The Neumann gap of a polyomino of 15 squares

· · · A B C ·
· D · E · · ·
F G H I J K L
M · · · N · O

With ∂ψ/∂n = 0 on the boundary of these 15 unit squares, the continuum −∇² has λ₁ = 0. Bound λ₂. Does the Payne–Weinberger bound for convex regions survive?

Bounds are rounded outwards (lower ones down, upper ones up). Widths and ratios come from the printed bounds.

Let m be the mean of ψ on a square. Over adjacent pairs, Σ(m − m′)² ≤ ∫|∇ψ|², and the variance within the squares is at most ∫|∇ψ|²/π². Adding the variances between and within them gives 1/λ₂ ≤ 1/a + 1/π², where a is the gap of the squares' graph Laplacian.

The graph is a tree. Join every pair of squares by its path. By Cauchy–Schwarz, 15/a is at most the largest total length of the paths through one link.

link | smaller side | sizes | each side's summed distances to it | total length
HI | DFGHM | 5, 10 | 8, 22 | 5×10 + 10×8 + 5×22 = 240
IJ | JKLNO | 5, 10 | 7, 23 | 5×10 + 10×7 + 5×23 = 235
GH | DFGM | 4, 11 | 4, 32 | 4×11 + 11×4 + 4×32 = 216
EI | ABCE | 4, 11 | 6, 25 | 4×11 + 11×6 + 4×25 = 210
AE | ABC | 3, 12 | 3, 36 | 3×12 + 12×3 + 3×36 = 180
JK | KLO | 3, 12 | 3, 34 | 3×12 + 12×3 + 3×34 = 174
AB | BC | 2, 13 | 1, 48 | 2×13 + 13×1 + 2×48 = 135
KL | LO | 2, 13 | 1, 46 | 2×13 + 13×1 + 2×46 = 131
FG | FM | 2, 13 | 1, 44 | 2×13 + 13×1 + 2×44 = 127
BC | C | 1, 14 | 0, 61 | 14 + 61 = 75
LO | O | 1, 14 | 0, 59 | 14 + 59 = 73
FM | M | 1, 14 | 0, 57 | 14 + 57 = 71
DG | D | 1, 14 | 0, 46 | 14 + 46 = 60
JN | N | 1, 14 | 0, 39 | 14 + 39 = 53

So a ≥ 1/16 and λ₂ ≥ 0.0621. The Laplacian has the diagonal (2, 2, 1, 1, 2, 2, 3, 2, 3, 3, 2, 2, 1, 1, 1). With 0.104 taken off it, the pivots are 1.90, 1.37, 0.165, 0.896, 0.267, 1.90, 1.25, 1.10, −1.76, 3.46, 1.61, 1.27, 0.051, 0.406, 0.0046. Only I's is negative, so a > 0.104 and λ₂ ≥ 0.102. From above, try a bilinear ψ with these corner values:

  ·   ·   ·  −3  −3  −4  −4   ·
  ·  18  19  −3  −3  −4  −4   ·
 22  20  15   2  −4 −13 −18 −21
 23  21  13   4  −7 −12 −20 −21
 24  24   ·   · −11 −10 −22 −22

Summed from A to O, ∫|∇ψ|² = (0 + 6 + 0 + 66 + 114 + 30 + 264 + 742 + 460 + 316 + 264 + 34 + 34 + 66 + 16)/6 = 402, ∫ψ² = (324 + 444 + 576 + 11688 + 192 + 16656 + 10842 + 2968 + 280 + 3070 + 9060 + 14416 + 19060 + 3624 + 16264)/36 = 9122/3 and ∫ψ = −3/2. Without its mean, ψ gives λ₂ ≤ 0.133. On triangles of diameter h, Crouzeix–Raviart elements with Liu's correction, and conforming linear ones, give these lower and upper bounds:

h | edges | lower | upper | width/upper | time
1 | 106 | 0.108 | 0.136 | 21% | 7 ms
1/2 | 392 | 0.115 | 0.127 | 9.4% | 20 ms
1/4 | 1504 | 0.1190 | 0.1235 | 3.6% | 40 ms
1/8 | 5888 | 0.1203 | 0.1221 | 1.5% | 0.2 s (also bounding λ₃ to λ₆)

The farthest corners are 7 apart across and 2 in height. For a convex region, Payne and Weinberger would give λ₂ ≥ π²/53 = 0.186. Here that is false: it is 1.52 times the upper bound 0.1221, and the bilinear trial state already refutes it.